Local energies for the spin-1 XXZ model on a graph of seven sites and 16 bonds

The bonds ⟨ij⟩ are 1–2, 1–3, 1–4, 1–5, 1–6, 2–5, 2–6, 2–7, 3–5, 3–6, 3–7, 4–5, 4–6, 4–7, 5–7, 6–7. H = Σ J [Δ SᵢᶻSⱼᶻ − SᵢˣSⱼˣ − SᵢʸSⱼʸ], in the sector whose total Sᶻ is N below its maximum. Enclose the lowest eigenvalue E₀ for
  (a) N = 2; J = 2; Δ = −1/2
  (b) N = 2; J = 2; Δ = 1/2
  (c) N = 2; J = 2 on 1–5, 1–6, 5–7, 6–7 and 4 elsewhere; Δ = −1/2

Bounds are rounded outwards (lower ones down, upper ones up). Percentages come from the rounded numbers as printed.

(a) Label each site by its number m of steps down from Sᶻ = 1, and write each coefficient as ψ times the root of the product of the binomial coefficients C(2, m). No off-diagonal element is positive, so by Perron–Frobenius some ground state is nonnegative and has every symmetry. Up to the site permutations (1 5 7 6), (1 7), (2 3) and (2 4), the amplitudes (with their weights) are ψ₁ on 2000000 (4), ψ₂ on 1100000 (48), ψ₃ on 1000100 (16), ψ₄ on 1000001 (8), ψ₅ on 0200000 (3), ψ₆ on 0110000 (12). The weight w counts the configurations that share an amplitude, times that product. H is symmetric for the squared norm Σ wψ², and ⟨H⟩ = Σ wψ(Hψ)/Σ wψ². On the amplitudes, H acts as
  (Hψ)₁ = −6ψ₁ − 12ψ₂ − 8ψ₃
  (Hψ)₂ = −ψ₁ − 12ψ₂ − 4ψ₃ − 2ψ₄ − ψ₅ − 4ψ₆
  (Hψ)₃ = −2ψ₁ − 12ψ₂ − 7ψ₃ − 4ψ₄
  (Hψ)₄ = −12ψ₂ − 8ψ₃ − 6ψ₄
  (Hψ)₅ = −16ψ₂ − 8ψ₅
  (Hψ)₆ = −16ψ₂ − 8ψ₆
The row sums are −26, −24, −25, −26, −24, −24, so E₀ ≥ −26 (Gershgorin).

For any positive ψ, the lowest level is a weighted average of the entry-by-entry ratios Hψ/ψ, as the overlap of ψ with that nonnegative ground state shows. So the least ratio is a lower bound (Barta), while ⟨H⟩ is an upper bound. ψ = (18, 16, 17, 18, 16, 16) gives Hψ = (−436, −394, −419, −436, −384, −384), with ratios of about −24.22, −24.625, −24.65, −24.22, −24, −24. The least gives E₀ ≥ −419/17 ≥ −24.6471, and ⟨H⟩ = (−31392 − 302592 − 113968 − 62784 − 18432 − 73728)/(1296 + 12288 + 4624 + 2592 + 768 + 3072) = −5383/220 ≤ −24.4681.

ψ = (79, 71, 76, 79, 69, 69) gives Hψ = (−1934, −1738, −1858, −1934, −1688, −1688), with ratios of about −24.48, −24.48, −24.45, −24.48, −24.46, −24.46. The least gives E₀ ≥ −1934/79 ≥ −24.4811, and ⟨H⟩ = (−611144 − 5923104 − 2259328 − 1222288 − 349416 − 1397664)/(24964 + 241968 + 92416 + 49928 + 14283 + 57132) ≤ −24.4709.

Hence −24.4811 ≤ E₀ ≤ −24.4709, a gap of 0.062% of the trial energy's depth below the best unsymmetrized configuration (at −8). Numerically (uncertified) E₀ ≈ −24.47091, so the lower bound has over 99% of the slack.

(b) Now
  (Hψ)₁ = 6ψ₁ − 12ψ₂ − 8ψ₃
  (Hψ)₂ = −ψ₁ + 4ψ₂ − 4ψ₃ − 2ψ₄ − ψ₅ − 4ψ₆
  (Hψ)₃ = −2ψ₁ − 12ψ₂ + 7ψ₃ − 4ψ₄
  (Hψ)₄ = −12ψ₂ − 8ψ₃ + 6ψ₄
  (Hψ)₅ = −16ψ₂ + 8ψ₅
  (Hψ)₆ = −16ψ₂ + 8ψ₆
The row sums are −14, −8, −11, −14, −8, −8, so E₀ ≥ −14.

ψ = (6, 4, 5, 6, 4, 4) gives Hψ = (−52, −42, −49, −52, −32, −32), with ratios of about −8.67, −10.5, −9.8, −8.67, −8, −8. The least gives E₀ ≥ −21/2 = −10.5, and ⟨H⟩ = (−1248 − 8064 − 3920 − 2496 − 384 − 1536)/(144 + 768 + 400 + 288 + 48 + 192) = −1103/115 ≤ −9.5913.

ψ = (18, 13, 16, 18, 12, 12) gives Hψ = (−176, −126, −152, −176, −112, −112), with ratios of about −9.78, −9.69, −9.5, −9.78, −9.33, −9.33. The least gives E₀ ≥ −88/9 ≥ −9.7778, and ⟨H⟩ = (−12672 − 78624 − 38912 − 25344 − 4032 − 16128)/(1296 + 8112 + 4096 + 2592 + 432 + 1728) ≤ −9.6248.

ψ = (81, 58, 71, 81, 53, 53) gives Hψ = (−778, −560, −685, −778, −504, −504), with ratios of about −9.60, −9.66, −9.65, −9.60, −9.51, −9.51. The least gives E₀ ≥ −280/29 ≥ −9.6552, and ⟨H⟩ = (−252072 − 1559040 − 778160 − 504144 − 80136 − 320544)/(26244 + 161472 + 80656 + 52488 + 8427 + 33708) ≤ −9.6257.

Hence −9.6552 ≤ E₀ ≤ −9.6257, a gap of 0.19% of the trial energy's depth below the best unsymmetrized configuration (at 6). Numerically E₀ ≈ −9.6258, so the lower bound has over 99% of the slack.

(c) Now
  (Hψ)₁ = −12ψ₁ − 24ψ₂ − 8ψ₃
  (Hψ)₂ = −2ψ₁ − 18ψ₂ − 8ψ₃ − 4ψ₄ − 2ψ₅ − 8ψ₆
  (Hψ)₃ = −2ψ₁ − 24ψ₂ − 13ψ₃ − 4ψ₄
  (Hψ)₄ = −24ψ₂ − 8ψ₃ − 12ψ₄
  (Hψ)₅ = −32ψ₂ − 12ψ₅
  (Hψ)₆ = −32ψ₂ − 12ψ₆
The row sums are −44, −42, −43, −44, −44, −44, so E₀ ≥ −44.

ψ = (20, 19, 20, 20, 20, 20) gives Hψ = (−856, −822, −836, −856, −848, −848), with ratios of about −42.8, −43.26, −41.8, −42.8, −42.4, −42.4. The least gives E₀ ≥ −822/19 ≥ −43.2632, and ⟨H⟩ = (−68480 − 749664 − 267520 − 136960 − 50880 − 203520)/(1600 + 17328 + 6400 + 3200 + 1200 + 4800) ≤ −42.7775.

ψ = (71, 68, 69, 71, 71, 71) gives Hψ = (−3036, −2912, −2955, −3036, −3028, −3028), with ratios of about −42.76, −42.82, −42.83, −42.76, −42.65, −42.65. The least gives E₀ ≥ −985/23 ≥ −42.8261, and ⟨H⟩ = (−862224 − 9504768 − 3262320 − 1724448 − 644964 − 2579856)/(20164 + 221952 + 76176 + 40328 + 15123 + 60492) ≤ −42.7846.

Hence −42.8261 ≤ E₀ ≤ −42.7846, a gap of 0.14% of the trial energy's depth below the best unsymmetrized configuration (at −14). Numerically E₀ ≈ −42.7847, so the lower bound has over 99% of the slack.